Is there a complete gap above band 2 of an orthorhombic lattice with space group Pban?

An atom in the infinite continuum has H = −∇² + V with

V = −1.5 cos z + 1.5 sin x sin y + 2 sin 2x cos y sin z.

The coordinates are the phases bᵢ·r of the cell's reciprocal basis, so ∇² = ∂x² + 1.5∂y² + 2∂z², with energies in units of ħ²b₁²/2m. Reciprocal vectors G = (h, j, l) have integer entries, and |G|² = h² + 1.5j² + 2l². Bound Δ = min E₃(k) − max E₂(k), over the whole Brillouin zone of the primitive cell.

Bounds are rounded outwards (lower ones down, upper ones up), and squared distances are rounded up. Percentages and bounds on Δ come from the printed numbers, unless marked “before rounding” or “by slope”.

Term by term V ≥ −(1.5×1 + 1.5×1 + 2×1) = −5, and subdividing the cell proves V ≥ v = −3.01. Treated as separate oscillators (uncertified), the wells give Δ ≈ 0.86.

well at (in units of π) | per primitive cell | V | curvatures κ | quanta √(2κ) | lowest level
(1/2, 3/2, 0) | 2 | −3.00 | 1.50, 2.25, 3.00 | 1.73, 2.12, 2.45 | 0.15
(0.30, 1.24, 0.24) | 8 | −2.87 | 0.783, 5.17, 5.42 | 1.25, 3.22, 3.29 | 1.01

Symmetry and time reversal leave 1/8 of the zone, a polyhedron with corners Γ = (0, 0, 0), X = (1/2, 0, 0), Y = (0, 1/2, 0), Z = (0, 0, 1/2), S = (1/2, 1/2, 0), U = (1/2, 0, 1/2), T = (0, 1/2, 1/2) and R = (1/2, 1/2, 1/2), where |k|² ≤ 9/8. Plane waves up to a cutoff give upper bounds. On the rest H(k) ≥ d(G) = (|G| − |k|max)² − 3.01. If every d exceeds 1.1, subtracting Σ V|G⟩⟨G|V/(d − 1.1) over them (Schur) gives a lower matrix, whose levels below 1.1 are lower bounds at every k. Where a coarse search puts the edges, the two matrices give:

G² up to | waves | least d | E₂ at Z | E₃ at S
4.5 | 29 | (√5.5 − 1.06)² − 3.01 ≈ −1.4 | ≤ 0.121, no lower bound | ≤ 0.425, no lower bound
9 | 71 | (√9.5 − 1.06)² − 3.01 ≈ 1.08 | ≤ 0.040, no lower bound | ≤ 0.349, no lower bound
15.5 | 149 | (√16 − 1.06)² − 3.01 ≈ 5.6 | [−0.017, −0.003] | [0.3080, 0.3180]
23.5 | 273 | (√24 − 1.06)² − 3.01 ≈ 11.7 | [−0.00920, −0.00878] | [0.31452, 0.31499]

With 273 waves, the symmetry points and corners (not all listed) show that Δ ≤ 0.315 + 0.01 = 0.325:

k | levels for V = 0 | lower bands, roughly | E₂ | E₃
Γ | 0, 1 (×2) | −0.74 | [−0.112, −0.110] | [0.395, 0.396]
X | 1/4 (×2), 7/4 (×4) | −0.53 | [−0.526, −0.525] | [0.982, 0.983]
Y | 3/8 (×2), 11/8 (×4) | −0.45 | [−0.453, −0.452] | [0.751, 0.752]
Z | 1/2 (×2), 3/2 (×4) | −0.63 | [−0.010, −0.008] | [0.495, 0.496]
S | 5/8 (×4) | −0.41 | [−0.406, −0.404] | [0.314, 0.315]

In between, use that H(k) − |k|² is affine in k. Cut the domain into six cells and freeze the two lowest states of each centre. Their top Ritz value is at least E₂ and convex in k, so the corners prove E₂ ≤ 0.343:

corners | top Ritz value there
Γ, Z, T, R | 0.343, 0.220, −0.075, −0.044
Γ, Z, U, R | 0.303, 0.180, −0.285, −0.028
Γ, Y, T, R | 0.338, −0.300, −0.140, 0.023
Γ, Y, S, R | 0.209, −0.260, −0.251, 0.101
Γ, X, U, R | 0.177, −0.404, −0.244, 0.056
Γ, X, S, R | 0.105, −0.385, −0.232, 0.121

For E₃, cut the domain afresh, and in each cell add to the lower matrix a large multiple of the projector on the centre's two lowest states. That has rank two, so the least eigenvalue μ is still at most E₃. For any point c, μ − |k − c|² is concave in k, so its least value at the corners bounds the whole cell. With rounded entries this gives E₃ ≥ −0.068:

corners | μ there | c | squared distance to c | least difference
Γ, Z, T, R | 0.356, 0.458, 0.664, 0.209 | (0.28, 0.28, 0.28) | 0.353, 0.293, 0.248, 0.218 | −0.009
Γ, Z, U, R | 0.271, 0.373, 0.899, 0.200 | (0.27, 0.27, 0.27) | 0.329, 0.289, 0.269, 0.239 | −0.058
Γ, Y, T, R | 0.369, 0.714, 0.753, 0.237 | (0.28, 0.28, 0.28) | 0.353, 0.308, 0.248, 0.218 | 0.016
Γ, Y, S, R | 0.322, 0.608, 0.182, 0.265 | (0.31, 0.31, 0.21) | 0.329, 0.239, 0.179, 0.259 | −0.007
Γ, X, U, R | 0.227, 0.968, 0.819, 0.214 | (0.25, 0.25, 0.25) | 0.282, 0.282, 0.282, 0.282 | −0.068
Γ, X, S, R | 0.246, 0.920, 0.166, 0.248 | (0.28, 0.28, 0.21) | 0.285, 0.255, 0.210, 0.290 | −0.044

Conversely, E₂ ≥ −0.0092 at Z and E₃ ≤ 0.31499 at S, so Δ ≤ 0.32419. The slack is the distance to that, as a share of its size. Now bisect the worst cell repeatedly, each half keeping its parent's bound if that is better. Here the corner values and distances aren't rounded. For comparison, the last column uses only that √(E + 3.01) has slope at most 1 in k, with at least as many cells.

cells | max E₂ ≤ | min E₃ ≥ | Δ ≥ | slack | time | Δ ≥, by slope
6 + 6 | 0.343 | −0.061 | −0.404 | 225% | 0.3 s | −3.830
8 + 8 | 0.303 | −0.040 | −0.343 | 206% | 0.4 s | −3.480
40 + 40 | 0.065 | 0.243 | 0.178 | 45% | 2.7 s | −1.644
200 + 200 | −0.0086 | 0.3142 | 0.3228 | 0.43% | 14 s | −0.696

So 0.3228 ≤ Δ ≤ 0.32419, and the gap is complete. Before rounding, the cutoff's uncertainty in the two levels behind the upper bound makes up 65% of this interval. Discarding the cells whose bounds rule them out puts the maximum within 0.36 of Z and the minimum within 0.29 of S, up to symmetry, so the gap is indirect. The oscillator estimate is about 2.7 times the gap.

The same proof at other depths gives:

V scaled by | max E₂ | min E₃ | Δ
0.25 | [1.036, 1.055] | [0.667, 0.671] | [−0.388, −0.365]
0.5 | [0.827, 0.834] | [0.622, 0.624] | [−0.212, −0.203]
0.75 | [0.439, 0.440] | [0.499, 0.500] | [0.059, 0.061]
1 | [−0.0092, −0.0086] | [0.3142, 0.31499] | [0.3228, 0.32419]

The gap opens between 0.5 and 0.75 times this depth.